The 4fφ level of FeH²⁶⁺ at R = 0.25 bohr

An electron in ℝ³ has H = −½Δ − 26/r_A − 1/r_B in atomic units, with A and B fixed 0.25 apart. In ξ = (r_A+r_B)/0.25 and η = (r_B−r_A)/0.25, 4fφ has axial angular momentum m = 3, no node in ξ and no node in η. We enclose the 4fφ eigenvalue E.

Bounds are rounded outwards (lower ones down, upper ones up). Gaps and percentages come from the printed numbers, unless stated otherwise.

At R = 0 the level is the 4f state of charge 27, at −729/32. At large R, 4fφ becomes A's n = 4 parabolic state with n₁ = 0, n₂ = 0, at −169/8. The united-atom series −729/32 + (1053/448)R² estimates −22.634, without proof.

With E = −32p², 2r_Ar_B(H−E) splits into
X = −∂(ξ²−1)∂ + 9/(ξ²−1) + p²(ξ²−1) − 6.75ξ on ξ > 1 and Y = −∂(1−η²)∂ + 9/(1−η²) + p²(1−η²) − 6.25η on |η| < 1.
Let α be X's lowest eigenvalue, and β Y's lowest. Both grow with p, and they cancel at the p of 4fφ. So any p and λ with α ≥ λ ≥ −β prove E ≥ −32p², and the reverse inequalities prove the reverse.

For a lower bound take p = 0.845 and λ = −12.05, and put ν = 6.75/2p = 675/169 and x = 1.69(ξ−1). Expand in Laguerre functions, f = x^(3/2) e^(−x/2) Σ cₖLₖ⁽³⁾(x), whose squared norms go as the binomials C(k+3,3). X is the diagonal 3.38(k+2) − ν(ν−1) − 6.75, plus D†D with D = x d/dx + x/2 − 506/169, minus 7.605/(x+3.38). D†D is a sum of squares that link neighbouring k. The last term is −9/4 plus more squares, since f²x/(x+3.38) is the minimum of (f−d)² + xd²/3.38 over a second series d with coefficients dₖ. Dropping the squares that reach k ≥ 2 can only lower X + 12.05. It leaves a diagonal tail ≥ 4.61 and this form, exact in the proof and rounded here:
−2.149c₀² + 4.926c₁² + (1.494c₀ + 4c₁)² + 2.25(c₀ − d₀)² + 9(c₁ − d₁)² + 2.663(d₀ − d₁)².
Gaussian elimination, here and below on the exact form, gives the pivots 4.91 (d₀), 1.30 (c₀), 9.08 (d₁), 1.24 (c₁). Each negative one counts an eigenvalue under λ, and with no negative pivot, α ≥ −12.05.

On series Σ (2l+1)uₗPₗ⁽³⁾(η) of associated Legendre functions, Y − 12.05 has the form Σ C(l+3,6)[(2l+1)(l²+l−18.3)uₗ² + 6.25(l+4)(uₗ−uₗ₊₁)² + 0.714025(l+4)(l+5)(uₗ−uₗ₊₂)²/(2l+3)]. Dropping the squares that reach l ≥ 7 leaves a tail ≥ 37.7 and this symmetric 4×4 band matrix:
l | diagonal | to l+1 | to l+2 | pivot
3 | 4.093 | −43.75 | −4.443 | 4.09
4 | 533.6 | −350 | −32.72 | 65.9
5 | 5533 | −1575 | – | 3131
6 | 27488 | – | – | 26469
With no negative pivot, β ≥ 12.05 and E ≥ −32(0.845)² ≥ −22.85.

For an upper bound keep every square, but set the coefficients with k ≥ 2 or l ≥ 7 to zero, which can only raise α and β. At p = 0.84, λ = −12.1 and ν = 225/56, X + 12.1 gives
−2.305c₀² + 4.219c₁² + (1.518c₀ + 4c₁)² + 4(0.5179c₁)² + 2.25(c₀ − d₀)² + 9(c₁ − d₁)² + 2.679(d₀ − d₁)² + 13.39d₁²,
which is about −7.1 at (d₀, c₀, d₁, c₁) = (12, 28, −1, −6), so α < −12.1. Y − 12.1 gives Σ C(l+3,6)[(2l+1)(l²+l−18.35)uₗ² + 6.25(l+4)(uₗ−uₗ₊₁)² + 0.7056(l+4)(l+5)(uₗ−uₗ₊₂)²/(2l+3)], which is about −437 at (u₃, u₄, u₅, u₆) = (100, 9, 1, 0). So β < 12.1 and E < −22.57.

Keeping N Laguerre and L Legendre terms, and tuning p, gives these bounds on E. The spreads are the distances between the two bounds on α, and on β, at the true p.
N | L | α spread | β spread | lower | upper | gap/(−E) | time
0 | 0 | – | – | −41.4 | none | – | 6 ms
2 | 2 | 0.07 | 1 | −24.8 | −22.5 | 10% | 8 ms
2 | 4 | 0.07 | 0.0009 | −22.717 | −22.619 | 0.43% | 9 ms
3 | 4 | 0.0005 | 0.0009 | −22.6551 | −22.6530 | 0.0093% | 8 ms
4 | 6 | 2×10⁻⁵ | 7×10⁻⁸ | −22.653341 | −22.653308 | 0.00015% | 7 ms
5 | 6 | 2×10⁻⁶ | 7×10⁻⁸ | −22.6533235 | −22.6533205 | 1.3×10⁻⁵% | 10 ms
6 | 6 | 2×10⁻⁷ | 7×10⁻⁸ | −22.65332207 | −22.65332162 | 2.0×10⁻⁶% | 10 ms
The first row, with no squares, solves 8p + 3.375/p − 11.390625/p² = 3.25. With long cuts but one whole group of squares omitted, the bound is −34.2 without 6.25(1−η) (51% too low), −24.8 without the differences of the dₖ (9.5% too low), −24.2 without D†D (6.8% too low) and −23.62 without p²(1−η²) (4.3% too low). The estimate −22.634 was 0.085% too high.

Uncertified, the eigenfunctions of X and Y for 4fφ have ⟨ξ⟩ = 4.466, ⟨ξ²⟩ = 22.28, ⟨η⟩ = 0.170 and ⟨η²⟩ = 0.132. So ⟨1/r_A⟩ = 8(4.466 + 0.170)/(22.28 − 0.132) = 1.67, ⟨1/r_B⟩ = 8(4.466 − 0.170)/(22.28 − 0.132) = 1.55. Their unrounded values give ⟨−½Δ⟩ = 22.4 and, by the virial theorem, dE/dR = 0.90.

Changing the number of η nodes from 0, cuts that reach a gap of 0.01% before rounding give:
level | ξ, η nodes | p | N | L | E
4fφ | 0, 0 | 0.84 | 3 | 4 | [−22.656, −22.653]
5gφ | 0, 1 | 0.67 | 4 | 5 | [−14.570, −14.569]
6hφ | 0, 2 | 0.56 | 5 | 6 | [−10.126, −10.125]
7iφ | 0, 3 | 0.48 | 5 | 7 | [−7.4400, −7.4397]
8kφ | 0, 4 | 0.42 | 6 | 7 | [−5.6965, −5.6959]